Closed-form bounds for a C₂₂H₁₆ hydrocarbon with four hexagons in the Hubbard model

The molecule is C₂₂H₁₆, with the SMILES C=Cc1ccccc1-c1cccc2c1ccc1ccccc12. Its 22 carbons, numbered in that order, have one π orbital each, and the 25 bonds are 1–2–…–22, 3–8, 9–14, 13–22 and 17–22. The Hamiltonian is H = −t Σ hᵢⱼ + U Σ nᵢ↑nᵢ↓, where hᵢⱼ = Σσ (c†ᵢσ cⱼσ + h.c.) hops along a bond. Here t = 1 and U = 3, so energies are in units of t.

We bracket E₀, the lowest energy of this finite lattice model with 22 π electrons, from the bond graph and its spectrum. Working figures are rounded, while bounds come from interval arithmetic.

Bounds are rounded outwards (lower ones down, upper ones up), and working figures to the nearest. Gaps and percentages come from the printed bounds, and a percentage after “at least” is rounded down.

The graph is bipartite, with the 11 atoms 1, 3, 5, 7, 9, 11, 13, 15, 17, 19 and 21 on one sublattice and 11 on the other, so by Lieb's theorem the ground state has spin 0. Its adjacency matrix A has no zero eigenvalues, and the eigenvalues are ±x, where y = x² solves y¹¹ − 25y¹⁰ + 265y⁹ − … − 100 = 0. So x = 2.4955, 2.2476, 1.9276, 1.5166, 1.4142 (twice), 1.1854, 1, 0.7672, 0.6886 and 0.4869. Dropping the repulsion gives E₀ ≥ −2Σx ≥ −30.288.

At half filling the repulsion equals 1.5Σ(nᵢ − 1)². Give each atom all of its repulsion and half of each hop. Its d neighbours act as one orbital with hopping √d/2, so that star's lowest energy is 0.75 − √(0.5625 + d). With one of degree 1, 14 of degree 2 and seven of degree 3, E₀ ≥ −0.5000 − 14×0.8508 − 7×1.1375 = −20.3737.

Langer and Mattis's bound splits H − 16.5 by spin, into two copies of Tσ + 0.75Σsᵢ(nᵢσ − ½), where Tσ is one spin's hopping and sᵢ = 2nᵢ,−σ − 1 = ±1 is conserved. With s the diagonal matrix of those signs, each is at least −½tr√(A² + 0.5625 − 0.75(As + sA)). Changing sign on one sublattice reverses only the last term, so by concavity it can be dropped:
E₀ ≥ 16.5 − tr√(A² + 0.5625) ≈ 16.5 − 2(2.6058 + 2.3694 + 2.0684 + 1.6919 + 2×1.6008 + 1.4027 + 1.2500 + 1.0729 + 1.0182 + 0.8942) = −18.6502, and the certified bound is E₀ ≥ −18.651.

For upper bounds, let the two spins fill the negative levels of −A with opposite staggered potentials ±Δ. At Δ = 0.8, with ω = √(x² + Δ²), each eigenvalue ±x contributes −x²/ω to the hopping energy and Δ/ω to the total staggered moment.

x | eigenvalues | ω | x²/ω | Δ/ω
2.4955 | 2 | 2.6206 | 2.3764 | 0.3053
2.2476 | 2 | 2.3857 | 2.1175 | 0.3353
1.9276 | 2 | 2.0870 | 1.7804 | 0.3833
1.5166 | 2 | 1.7147 | 1.3414 | 0.4666
1.4142 | 4 | 1.6248 | 1.2309 | 0.4924
1.1854 | 2 | 1.4301 | 0.9826 | 0.5594
1.0000 | 2 | 1.2806 | 0.7809 | 0.6247
0.7672 | 2 | 1.1084 | 0.5310 | 0.7218
0.6886 | 2 | 1.0555 | 0.4492 | 0.7579
0.4869 | 2 | 0.9365 | 0.2531 | 0.8542

The hopping energy is −26.1486, and the moment per atom is m = 0.54485. Each atom's double occupancy is (1 − mᵢ²)/4, and uneven moments only lower the total, so this spin-density wave's repulsion is at most 16.5(1 − m²) ≈ 11.6018, and E₀ ≤ −14.546. A self-consistent unrestricted determinant reaches −14.598, with |n↑ − n↓| = 0.77 (1), 0.62 (2), 0.60 (16), 0.59 (4, 10, 12, 15, 18), 0.58 (7, 21), 0.57 (5, 6, 11, 20), 0.56 (19), 0.50 (8, 9), 0.49 (3), 0.47 (13, 14, 22) and 0.46 (17) on the atoms in brackets.

The free determinant Φ can also be mixed with Σ(nᵢ↑ − ½)(nᵢ↓ − ½)Φ. Φ's bond orders pᵢⱼ = (sign A)ᵢⱼ run from 0.398 on 8–9 to 0.903 on 1–2. Before rounding, they have Σp⁴ = 4.136 over all pairs and Σp³ = 6.095 over bonds. By Wick's theorem the new state has norm² v = (22 + 2×4.136)/16 = 1.892, and lies (30.288 + 2×6.095)/(4v) = 5.613 above Φ. This two-state mixture has about −13.788 + 2.8065 − √(2.8065² + 9v), and gives E₀ ≤ −15.971.

A product of singlets puts the six-electron ground state on the hexagons {3, 4, 5, 6, 7, 8}, {9, 10, 11, 12, 13, 14} and {17, 18, 19, 20, 21, 22} (at most −4.4333 each) and the two-electron one on 1–2 and 15–16 (1.5 − √6.25 = −1.0000 each). The other five bonds average to zero, so E₀ ≤ −15.299.

With the two-state mixture, −18.651 ≤ E₀ ≤ −15.971, a gap of 17% of that state's binding energy from separate atoms. A matrix-product state of bond dimension 200 reaches −17.112, so at least 42% of that gap is on the upper side. Redoing the closed-form constructions at other U, with Δ retuned (to 0, the free determinant, for U ≤ 2), gives:

U | E₀ ≥ | ≤ spin-density wave | ≤ two-state mixture | ≤ product of singlets | gap to the best of these
0.5 | −27.695 | −27.537 | −27.620 | −25.356 | 0.27%
1 | −25.404 | −24.787 | −25.106 | −22.926 | 1.2%
2 | −21.611 | −19.287 | −20.411 | −18.700 | 5.9%
4 | −16.306 | −11.504 | −11.657 | −12.662 | 29%
8 | −10.541 | −6.108 | 5.163 | −7.088 | 49%
16 | −5.926 | −3.106 | 38.333 | −3.673 | 61%